The order of levels in an oscillator with a non-polynomial term in three dimensions

A particle in three dimensions has H = −∇² + V with V = 2r² + 4/(1 + r²) − 16/(1 + r²)² (ħ²/2m = 1). Let E(n, ℓ) be the level with n radial nodes and angular momentum ℓ ≥ 0. Place E(1, 1) among the nodeless levels E(0, ℓ).

Bounds are rounded outwards (lower ones down, upper ones up). Percentages come from the rounded numbers as printed.

Sector ℓ = 1. Writing ψ = rYf(r), with Y a spherical harmonic, makes f a radial function in 5 dimensions, with ∇²f = f″ + 4f′/r and weight r⁴. Put y = 1/(1 + r²) ∈ (0, 1], so that y′ = −2ry², r² = 1/y − 1 and V = 2/y − 2 + 4y − 16y². Let ξ = P exp(−∫W dr) have one node. States that vanish at ξ's node form a subspace of codimension one, on which Barta's argument works on each side, so E(1, 1) ≥ inf U with U = Hξ/ξ = V + div W − W² + (2WP′ − ∇²P)/P and div W = W′ + 4W/r. W is chosen to cancel the pole, and primes mean d/dr. Take P = y − 9/20 and W = 63r/55. Then
  2WP′ − ∇²P = −252y/55 + 362y²/55 + 8y³ = (112y/11 + 8y²)(y − 9/20)
  V + div W − W² = 2081/(3025y) + 15244/3025 + 4y − 16y²
  U = 2081/(3025y) + 15244/3025 + 156y/11 − 8y²
  y(U − 541/50) = 2081/3025 − 34973y/6050 + 156y²/11 − 8y³ = (y − 1/4)²(605262/75625 − 8y) + (164738/75625)(y − 337/1148)² ≥ 0
so E(1, 1) ≥ 541/50 = 10.82.

Take φ = y^(5/2) and the orthogonal χ = (y − 1/2)φ. Matrix elements are taken as (g, Hh) = ∫(g′h′ + Vgh). Averaging over the normalized φ², ⟨yⁿ⁺¹⟩/⟨yⁿ⟩ = (2n + 5)/(2(n + 5)), so ⟨1/y⟩ = 8/3, ⟨y⟩ = 1/2, ⟨y²⟩ = 7/24, ⟨y³⟩ = 3/16 and ⟨y⁴⟩ = 33/256. Then
  (φ, Hφ) = ⟨2/y − 2 + 29y − 41y²⟩ = 16/3 − 2 + 29/2 − 287/24 = 47/8
  (φ, Hχ) = ⟨−1/y + 3 − 33y/2 + 119y²/2 − 51y³⟩ = −8/3 + 3 − 33/4 + 833/48 − 153/16 = −1/8
  (χ, Hχ) = ⟨1/(2y) − 5/2 + 45y/4 − 205y²/4 + 104y³ − 65y⁴⟩ = 4/3 − 5/2 + 45/8 − 1435/96 + 39/2 − 2145/256 = 485/768
  ‖χ‖² = ⟨1/4 − y + y²⟩ = 1/4 − 1/2 + 7/24 = 1/24
The Ritz values solve (E − 47/8)(E − 485/32) = 3/8, so E(0, 1) ≤ 673/64 − √((297/64)² + 3/8) < 5.84 and E(1, 1) ≤ 673/64 + √((297/64)² + 3/8) < 15.20.

Sector ℓ = 2, where ψ = r²f(r) times a harmonic and the weight is r⁶. The state f = y^a has ⟨yⁿ⁺¹⟩/⟨yⁿ⟩ = (4a + 2n − 7)/(2(2a + n)), and kinetic energy 7a(4a − 7)/(2(2a + 1)). So ⟨H⟩ = 7a(4a − 7)/(2(2a + 1)) + 4(2a − 1)/(4a − 9) − 2 + (4a − 7)/a − 2(4a − 7)(4a − 5)/(a(2a + 1)), which has a minimum near a = 3.11, and a = 3 gives E(0, 2) ≤ 15/2 + 20/3 − 2 + 5/3 − 10/3 = 21/2 = 10.5.

Sector ℓ = 4, where ψ = r⁴f(r) times a harmonic and the weight is r¹⁰. Here H ≥ inf U with U = V + div W − W² and div W = W′ + 10W/r. For W = r(7/5 + 9y/80 + 5y²/4),
  div W = 77/5 + 81y/80 + 359y²/40 + 5y³ and W² = 49/(25y) − 329/200 + 4093y/1280 − 20681y²/6400 + 41y³/32 − 25y⁴/16
  U = 1/(25y) + 3009/200 + 2323y/1280 − 24279y²/6400 + 119y³/32 + 25y⁴/16
  y(U − 3097/200) = 1/25 − 11y/25 + 2323y²/1280 − 24279y³/6400 + 119y⁴/32 + 25y⁵/16 = (y − 1/4)²[(y − 1/5)²(41/8 + 25y/16) + 1747/26880 + 277y/800] + (3721/8400)(y − 223/976)² ≥ 0
so E(0, 4) ≥ 3097/200 > 15.48.

So E(0, 2) < E(1, 1) < E(0, 4), with 10.82 ≤ E(1, 1) ≤ 15.20, a width of 70% of its numerical height above E(0, 1). These bounds don't place E(0, 3). Numerically (uncertified), E(1, 1) ≈ 11.324, E(0, 1) ≈ 5.086, E(0, 2) ≈ 9.061, E(0, 3) ≈ 12.419 and E(0, 4) ≈ 15.506.